Do 4pσ and 4fσ cross in PH¹⁵⁺?

An electron in ℝ³ has H = −½Δ − 15/r_A − 1/r_B in atomic units, with A and B fixed R apart. In ξ = (r_A+r_B)/R and η = (r_B−r_A)/R, the level 4pσ has axial angular momentum m = 0, 2 nodes in ξ and one node in η, and 4fσ has m = 0, no node in ξ and 3 nodes in η (the names are those of the united atom). Are their energies E(R) ever equal?

Bounds are rounded outwards (lower ones down, upper ones up). The column "apart by at least" and the percentage come from the printed bounds.

4pσ starts from charge 16's 4p as −8 − 8R². 3sσ and 4pσ never cross, so at large R they end at −25/2 (n = 3 on A) and −225/32 (n = 4 on A), 4pσ with parabolic numbers n₁ = 2, n₂ = 1. There it is about −225/32 − 1/R + 2/(5R²).
4fσ starts from charge 16's 4f as −8 − (8/21)R². 1sσ, 2pσ, 3dσ and 4fσ never cross, so at large R they end at −225/2 (n = 1 on A), −225/8 (n = 2 on A), −25/2 (n = 3 on A) and −225/32 (n = 4 on A), 4fσ with parabolic numbers n₁ = 0, n₂ = 3. There it is about −225/32 − 1/R − 6/(5R²).
These series put 4pσ lower at small R and 4fσ lower at large R.

With E = −2p²/R², 2r_Ar_B(H−E) is the sum of X = −∂(ξ²−1)∂ + p²(ξ²−1) − 16Rξ on ξ > 1 and Y = −∂(1−η²)∂ + p²(1−η²) − 14Rη on |η| < 1. 4pσ pairs X's third eigenvalue α with Y's second β, and 4fσ the lowest with the fourth. As α + β grows with p and vanishes at the level, a level is above a trial energy exactly when its α + β > 0 there. On Laguerre and Legendre series, X and Y are diagonal plus a sum of squares. Dropping the squares beyond a cut gives exact floors under α and β, and zeroing the coefficients beyond it gives ceilings.
At R = 0.25 and p = 0.5015, 4pσ has α ≤ −2.719 and β ≤ 2.704, so α + β ≤ −0.015; 4fσ has α ≥ −12.22 and β ≥ 12.25, so α + β ≥ 0.03. So 4pσ < −2(0.5015/0.25)² < 4fσ.
At R = 0.4 and p = 0.8, 4pσ has α ≥ −3.00 and β ≥ 3.05, so α + β ≥ 0.05; 4fσ has α ≤ −12.77 and β ≤ 12.67, so α + β ≤ −0.1. So 4fσ < −2(0.8/0.4)² < 4pσ.
Hence they cross between 0.25 and 0.4. At 0.4, cuts at N Laguerre and L Legendre terms give:
N | L | 4fσ | 4pσ | apart by at least | time
4 | 5 | [−8.40, −8.03] | [−8.37, −7.94] | overlap | 10 ms
5 | 7 | [−8.069, −8.067] | [−7.949, −7.948] | 0.118 | 10 ms

Bisecting [0.25, 0.4], with cuts that enclose each level to 1/30 of their difference before rounding:
R | 4pσ | 4fσ | lower | N, L (each the larger of the two levels')
0.3 | [−8.0304, −8.0302] | [−8.0364, −8.0362] | 4fσ | 6, 7
0.28 | [−8.046, −8.045] | [−8.032, −8.031] | 4pσ | 6, 7
0.29 | [−8.0382, −8.0381] | [−8.0339, −8.0337] | 4pσ | 6, 7
0.295 | [−8.03424, −8.03423] | [−8.03502, −8.03501] | 4fσ | 6, 8
0.292 | [−8.0367, −8.0365] | [−8.0343, −8.0342] | 4pσ | 6, 8
0.294 | [−8.03502, −8.03501] | [−8.03477, −8.03476] | 4pσ | 6, 8
0.2945 | [−8.03463, −8.03462] | [−8.03490, −8.03489] | 4fσ | 6, 8
A crossing lies in [0.294, 0.2945], a range of 0.17%. The product RE falls as R grows, by the virial theorem, so the energy there is between 0.2945×(−8.0347)/0.294 ≥ −8.049 and 0.294×(−8.035)/0.2945 ≤ −8.021, using long cuts for 4pσ's floor at 0.2945 and its ceiling at 0.294.

There, uncertified, 4pσ has kinetic energy 7.80, ⟨ξ⟩ = 3.37 and ⟨η⟩ = −0.09 in its eigenfunctions of X and Y, and 4fσ has 8.11, 5.89 and −0.09, so the slopes differ by 0.31/0.294 ≈ 1.1. Both have m = 0, yet the non-crossing rule fails, because α is a further conserved quantity: about −2.83 for 4pσ and −12.4 for 4fσ.

Since RE falls, on a stretch [x, y] the difference 4pσ − 4fσ is at least (y × 4pσ's floor at y − x × 4fσ's ceiling at x)/y:
on [0.756, 0.8], (0.756×8.31 − 0.8×7.72)/0.8 ≥ 0.132;
on [0.718, 0.756], (0.718×8.27 − 0.756×7.74)/0.756 ≥ 0.114;
on [0.685, 0.718], (0.685×8.24 − 0.718×7.76)/0.718 ≥ 0.101;
on [0.656, 0.685], (0.656×8.21 − 0.685×7.77)/0.685 ≥ 0.0924;
on [0.63, 0.656], (0.63×8.19 − 0.656×7.79)/0.656 ≥ 0.0753;
on [0.607, 0.63], (0.607×8.18 − 0.63×7.8)/0.63 ≥ 0.0813;
on [0.587, 0.607], (0.587×8.16 − 0.607×7.81)/0.607 ≥ 0.0811;
on [0.4, 0.4049], (0.4×8.06 − 0.4049×7.95)/0.4049 ≥ 0.0124.
With 18 more such stretches, not shown, that excludes a crossing from 0.4 to 0.8.